Heat-bath dynamics of the paths of a 4-state Markov chain

A doubly infinite sequence of the letters a, b, c, d is a stationary Markov chain, whose transition matrix is [[2,1,1,2], [3,0,2,1], [3,2,0,1], [2,2,0,2]]/6. At rate 1 each site is redrawn given all the others. Bound the generator's gap Δ in equilibrium.

All bounds are rounded outwards (lower ones down, upper ones up). The percentage width comes from the printed bounds, as does the percentage after “at least”, which is rounded down.

Minus the generator is H = Σhᵢ, with projectors hᵢ = 1 − (conditional average over site i). In each context, with a dot for that site, the odds of a:b:c:d are
4:3:3:4 in a·a
1:0:1:2 in a·b
1:1:0:0 in a·c
4:1:1:4 in a·d
3:0:3:1 in b·a
3:0:4:2 in b·b
3:0:1:1 in b·d
3:3:0:1 in c·a
3:0:0:2 in c·b
3:4:0:0 in c·c
3:1:0:1 in c·d
2:3:0:2 in d·a
1:0:0:2 in d·b
1:2:0:0 in d·c
2:1:0:2 in d·d
Elsewhere its value is forced.
The moves connect all fillings of 2 or more sites, so only constants are invariant.

Path coupling gives Δ ≥ κ if a one-site difference between two copies always heals faster, by κ, than it spreads. The same update rule extends to forbidden configurations, so the copies may pass through those. The difference heals at rate 1, and spreads at the total variation by which it shifts a neighbour's law. When the site beyond is a, b, c, d, that is:
difference | left | right | worst total
a/b | 1/4, 2/21, 3/7, 3/7 | 5/14, 5/18, 1/2, 3/10 | 13/14
a/c | 1/2, 4/7, 1/7, 2/7 | 5/14, 7/20, 1/14, 3/10 | 13/14
a/d | 8/35, 8/35, 8/35, 8/35 | 3/14, 1/4, 1/6, 1/10 | 67/140
b/c | 3/4, 2/3, 4/7, 2/3 | 3/7, 4/9, 4/7, 1/5 | 37/28
b/d | 1/4, 4/15, 1/5, 4/15 | 4/7, 4/9, 2/3, 2/5 | 14/15
c/d | 1/2, 2/5, 13/35, 7/15 | 1/7, 4/15, 2/21, 1/5 | 23/30
So κ = 1 − 37/28 = −9/28, which fails.

H² is H plus anticommutators, and only nearby ones can be negative. They obey {hᵢ,hⱼ} ≥ −c(hᵢ + hⱼ), with c the largest canonical correlation below 1 between the two sites, given the rest. The leading cases, one for each nonzero value:
context | joint weights | c²
a··a | [[4,3,3,4], [3,0,3,1], [3,3,0,1], [4,6,0,4]] | 13720x² − 4123x + 108 = 0, x = 0.272
a··b | [[4,0,4,8], [3,0,4,2], [3,0,0,2], [4,0,0,8]] | 1800x² − 437x + 16 = 0, x = 0.198
b··a | [[12,9,9,12], [0,0,0,0], [12,12,0,4], [4,6,0,4]] | 1715x² − 301x + 4 = 0, x = 0.161
b··b | [[3,0,3,6], [0,0,0,0], [3,0,0,2], [1,0,0,2]] | 525x² − 92x + 2 = 0, x = 0.150
c··a | [[12,9,9,12], [12,0,12,4], [0,0,0,0], [4,6,0,4]] | 60025x² − 14455x + 108 = 0, x = 0.233
c··c | [[3,3,0,0], [3,0,0,0], [0,0,0,0], [1,2,0,0]] | 9/35
d··a | [[4,3,3,4], [6,0,6,2], [0,0,0,0], [4,6,0,4]] | 1715x² − 546x + 4 = 0, x = 0.311
d··b | [[2,0,2,4], [3,0,4,2], [0,0,0,0], [2,0,0,4]] | 11340x² − 2271x + 16 = 0, x = 0.193
d··c | [[2,2,0,0], [3,0,0,0], [0,0,0,0], [2,4,0,0]] | 5/18
d··d | [[4,1,1,4], [6,0,2,2], [0,0,0,0], [4,2,0,4]] | 2625x² − 470x + 4 = 0, x = 0.170
So c ≤ 0.558: H² ≥ (1 − 2c)H has coefficient −0.116 and fails.

The transfer matrix on a, b, c, d is [[2,1,1,2], [3,0,2,1], [3,2,0,1], [2,2,0,2]]/6. From (3x + 1)x²(x − 1) = 0 its top eigenvalue is 1, with left vector (56, 29, 19, 40) and right (1, 1, 1, 1). So P(aa) = 7/54, P(ab) = 7/108, P(ac) = 7/108, P(ad) = 7/54, P(ba) = 29/288, P(bc) = 29/432, P(bd) = 29/864, P(ca) = 19/288, P(cb) = 19/432, P(cd) = 19/864, P(da) = 5/54, P(db) = 5/54, P(dd) = 5/54.

Upper bounds. A test function Σₓe^(ikx)uₓ gives Δ ≤ f/S, its Dirichlet form over its variance, per site. Below, [w] is 1 where the string w occurs and 0 elsewhere. For u = [b] at k = π, f sums probability × rate × |change|² over one direction of each move that contributes: a(b→a)a 7/216 × 2/7 × 1; a(b→a)c 7/324 × 1/2 × 1; a(b→a)d 7/648 × 2/5 × 1; a(c→b)a 7/216 × 3/14 × 1; a(c→b)d 7/648 × 1/10 × 1; a(d→b)a 7/162 × 3/14 × 1; a(d→b)d 7/162 × 1/10 × 1; c(b→a)a 19/864 × 3/7 × 1; c(b→a)c 19/1296 × 3/7 × 1; c(b→a)d 19/2592 × 3/5 × 1; c(d→b)a 19/2592 × 3/7 × 1; c(d→b)d 19/2592 × 1/5 × 1; d(b→a)a 5/108 × 2/7 × 1; d(b→a)c 5/162 × 1/3 × 1; d(b→a)d 5/324 × 2/5 × 1; d(d→b)a 5/162 × 3/7 × 1; d(d→b)d 5/162 × 1/5 × 1. S is the Fourier sum of the covariances at all distances, and both come from unrounded values. The best few distinct bounds from each length of string, with k the best multiple of π/2 or π/3 for each u:
u | mean | covariance at distance 0, 1, … | k | S | f | Δ ≤
[b] | 29/144 | 0.161, −841/20736, 203/20736 | π | 0.2713 | 0.1198 | 0.442
[c] | 19/144 | 0.115, −361/20736, 19/2304 | π | 0.174 | 0.0920 | 0.529
[b] − [c] | 5/72 | 1703/5184, −601/5184, 187/5184 | π | 1733/2592 | 0.2278 | 0.341
[b] − [d] | −11/144 | 0.473, −817/20736, 403/20736 | π | 0.6104 | 0.3680 | 0.603
[bc] | 29/432 | 0.0626, −0.00451, 0.00295 | π | 0.0817 | 0.0679 | 0.832
[db] | 5/54 | 245/2916, −25/2916, −5/1458 | 2π/3 | 70/729 | 0.0941 | 0.980
Optimizing u on 2, 3, 4, 5 sites (9, 30, 99, 327 parameters, 0.8 s) gives Δ ≤ 0.3207, 0.31387, 0.31371, 0.31370 at k = π.

Lower bounds. Let εₘ be the least nonzero level of m consecutive terms with the worst fixed boundary. Terms more than 1 apart commute, so their products are ≥ 0, and ‖h‖ ≤ 1. Squaring the block and adding its translates, as Knabe did, then gives Δ ≥ (mεₘ − 1)/(m − 1). Gosset and Mozgunov's weights j(m + 1 − j) on the terms give (25/21)(ε₄ − 1/5) at m = 4. A semidefinite program also finds a γ for which H² − γH splits into positive m-term pieces and positive distant products, so Δ ≥ γ.
m | largest matrix | εₘ ≥ | that boundary | Knabe | Gosset–Mozgunov | unknowns in the program | γ | seconds
2 | 13 | 0.4424 | d…a | none | none | 41 | 0.193 | 0.1
3 | 43 | 0.3971 | d…a | 0.0956 | 0.134 | 604 | 0.3083 | 0.5
4 | 142 | 0.3711 | d…a | 0.161 | 0.203 | 7122 | 0.31324 | 74

So 0.31324 ≤ Δ ≤ 0.31370, a width of 0.15% of the upper bound. The level ε₄ exceeds Δ by at least 18%.